Hydrogen in a hard sphere with a tetrahedral field

In atomic units and without spin, H = ½p² − 1/r + 0.1(x²z − y²z) in the continuum ball r < 3, with ψ = 0 at its wall. Enclose E, the lowest level with L_z ≡ 1 mod 2 and even parity in y. Levels are counted within that sector.

Bounds are rounded outwards (lower ones and floors down, upper ones up). Gaps come from the printed numbers.

Split off U = 0.1(x²z − y²z), which is at least −1.0395 in the ball. The rest separates, and local energies bound its first levels:
level | orbital (m) | at least | with U = −1.0395
1 | 2p (1) | 0.481 | −0.559
2 | 3d (1) | 1.292 | 0.252
3 | 4f (1) | 2.203 | 1.163
4 | 4f (3) | 2.203 | 1.163
5 | 3p (1) | 2.516 | 1.476

Try f = r(3 − r)Y(1, 1), where Y(ℓ, m) are normalized spherical harmonics with Condon–Shortley signs, taken real and going as cos mφ.
  (x²z − y²z)Y(1, 1) = r³[(2√5/35)Y(2, 1) + (√210/105)Y(4, 3) − (√30/105)Y(4, 1)], and ⟨r³⟩ = 63/8.
With ⟨½p²⟩ = 7/6 and ⟨1/r⟩ = 7/12, E ≤ 7/6 − 7/12 ≤ 0.584, and the variance is 0.5147. Temple's bound E ≥ ⟨H⟩ − variance/(ρ − ⟨H⟩) needs a floor ρ under level 2 but above ⟨H⟩, and 0.252 is too low.

To raise it, replace U by sU − 1.0395(1 − s), so that every level rises with s. A floor ρ for one level then stays valid at larger s. There, each negative root of (H − ρ)v = μ(H − ρ)²v in a basis gives a floor ρ + 1/μ for one of the levels below (Lehmann). With 308 polynomials, and each s chosen beforehand from their Ritz values:
s | floor used | new floors, from level 1 | seconds, given the matrices
0.25 | 1.476 for level 5 | −0.300, 0.512, 1.423, 1.424 | 0.09
1 | 1.423 for level 3 | 0.467, 1.278 | 0.04
With ρ = 1.278 as the floor for level 2, the single function f gives E ≥ 0.5833 − 0.5147/0.6947 ≥ −0.16. Four orthogonal functions, each normalized, do better:
function | row of H | row of H² | coefficient
r(3 − r)Y(1, 1) | 0.5833, 0.4949, 0.1134, 0.1304 | 0.85497, 3.01270, 0.32909, 0.67786 | 50
r(3 − r)(r − 15/8)Y(1, 1) | 0.4949, 2.8833, 0.0878, 0.1298 | 3.01270, 15.38539, 0.61837, 1.27003 | −10
r²(3 − r)Y(2, 1) | 0.1134, 0.0878, 1.5000, 0 | 0.32909, 0.61837, 4.06991, 0.04303 | −1
r⁴(3 − r)Y(4, 3) | 0.1304, 0.1298, 0, 3.9000 | 0.67786, 1.27003, 0.04303, 26.20597 | −1
That mixture has ⟨H⟩ ≈ 1237.052/2602 ≈ 0.47542, ⟨H²⟩ ≈ 630.69894/2602 ≈ 0.242390 and variance 0.01637, so 0.455 ≤ E ≤ 0.476.

Lehmann's lower bound is Temple's for the best mixture. Here it and Ritz's upper bound use polynomials in r, x, y and z that vanish at the wall, and Δ ≈ 0.811 is the distance to level 2.
degree | functions | Lehmann from 1.278 | Ritz | gap/Δ | seconds, given the matrices
2 | 1 | −0.16 | 0.59 | 0.92 | 0.003
3 | 3 | 0.453 | 0.473 | 0.025 | 0.003
4 | 7 | 0.454 | 0.472 | 0.022 | 0.003
5 | 13 | 0.4603 | 0.4683 | 0.0099 | 0.003
6 | 22 | 0.46715 | 0.46731 | 2.0e-4 | 0.004
8 | 50 | 0.467252 | 0.467284 | 3.9e-5 | 0.005
10 | 95 | 0.46728205 | 0.46728217 | 1.5e-7 | 0.007
The first floor, 0.252, is below E itself.

The best function has ⟨x²z − y²z⟩ ≈ −0.282 (f has 0), and its largest weights are 0.9870 on Y(1, 1), 0.0113 on Y(2, 1), 0.0014 on Y(4, 3), 2.0e-4 on Y(4, 1) and 4.1e-5 on Y(3, 3) (uncertified).

Scaling the applied field:
factor | steps in s | level 2's floor before | after | lower | upper
0.1 | 1 | 1.188 | 1.292 | 0.48111 | 0.48112
0.3 | 1 | 0.980 | 1.291 | 0.48000 | 0.48001
0.7 | 1 | 0.564 | 1.285 | 0.47443 | 0.47444
1 | 2 | 0.252 | 1.278 | 0.46728 | 0.46729
1.3 | 3 | −0.060 | 1.269 | 0.45750 | 0.45751